A screened interlayer exciton

For layers 1 apart with screening length r₀ = 3, the attraction is modelled as v = ∫₀^∞ e^(−t) dt/√(r² + 1 + 9t²). In excitonic units the relative motion in the continuum plane has H = −½∇² + V, with V = −v. Enclose E, the second level with angular momentum m = 1.

Bounds are rounded outwards (lower ones down, upper ones up), and coefficients so as to lower each tangent and raise the parabola. Gaps and percentages come from the printed numbers.

On radial functions, with measure r dr, H = −½(d²/dr² + (1/r)d/dr) + 0.5/r² + V. Near 0, v ≈ 0.4943, and far out v ≈ 1/r − 9.5/r³. Since V ≥ −1/r, the Coulomb level with one node, n = 5/2, gives E ≥ −1²/(2·2.5²) = −2/25. V is convex in 1/r, so it lies above its tangent at r = 7.8, −0.0162 − 0.783/r. Hence E ≥ −0.0162 − 0.783²/(2·2.5²) ≥ −0.0653. V is concave in r², so it lies below the parabola −0.0844 + 0.00009426r² that touches at r = 17. Its frequency is ω = √0.00018852, so E ≤ −0.0844 + 4ω ≤ −0.0294.

Some values, each from the unrounded v:
r | r·v | V | tangent | parabola
0.4 | 0.190 | −0.475 | −1.97 | −0.0844
1 | 0.409 | −0.409 | −0.799 | −0.0843
3 | 0.727 | −0.242 | −0.277 | −0.0836
6 | 0.871 | −0.145 | −0.147 | −0.0810
10 | 0.936 | −0.0936 | −0.0945 | −0.0750
20 | 0.979 | −0.0490 | −0.0554 | −0.0467
30 | 0.990 | −0.0330 | −0.0423 | 4.34e-4
60 | 0.997 | −0.0166 | −0.0293 | 0.255

Temple's E ≥ ⟨H⟩ − variance/(ρ − ⟨H⟩) needs a floor ρ under all but two levels of m = 1. The tangent at r = 13, with n = 7/2, gives −0.00527 − 0.8891²/(2·3.5²) ≥ −0.03754. That is used as ρ.

Lehmann's and Ritz's bounds from r (1 + αr)exp(−αr), with a geometric sequence of α chosen afresh in each row. The moments (uncertified) are Ritz's, and the variance is that of the mixture with the highest Temple bound. Gaps are relative to the binding at the best upper bound.
functions | first α | ratio | ⟨r⟩ | ⟨v⟩ | variance | lower | upper | gap/binding | seconds, given the α
2 | 0.28 | 1.5 | 13.4 | 0.0892 | 1.9e-6 | −0.05396 | −0.05383 | 0.0024 | 0.01
3 | 0.28 | 1.2 | 13.0 | 0.0920 | 8.6e-7 | −0.053929 | −0.053878 | 9.5e-4 | 0.02
4 | 0.3 | 1.3 | 13.0 | 0.0919 | 5.6e-7 | −0.053914 | −0.053879 | 6.5e-4 | 0.02
6 | 0.3 | 1.3 | 13.0 | 0.0919 | 5.0e-8 | −0.0538830 | −0.0538801 | 5.4e-5 | 0.02
9 | 0.3 | 1.2 | 13.0 | 0.0920 | 3.5e-9 | −0.05388075 | −0.05388056 | 3.5e-6 | 0.04
13 | 0.2 | 1.2 | 13.0 | 0.0920 | 6.1e-11 | −0.0538805821 | −0.0538805782 | 7.2e-8 | 0.04

So −0.0538805821 ≤ E ≤ −0.0538805782. Half of the variance comes from r < 6.0 with two functions, and from r < 0.47 with 13. Relative to the binding energy, the earlier lower bounds fall short of the best upper one by 48% (Coulomb) and 21% (tangent).

Varying r₀:
r₀ | tangent | parabola | lower | upper
1.05 | −0.0752 | −0.0308 | −0.064103 | −0.064100
2.1 | −0.0697 | −0.0301 | −0.058072 | −0.058070
3 | −0.0653 | −0.0294 | −0.053881 | −0.053880
4.2 | −0.0601 | −0.0284 | −0.049382 | −0.049380
8.4 | −0.04771 | −0.0251 | −0.039182 | −0.039180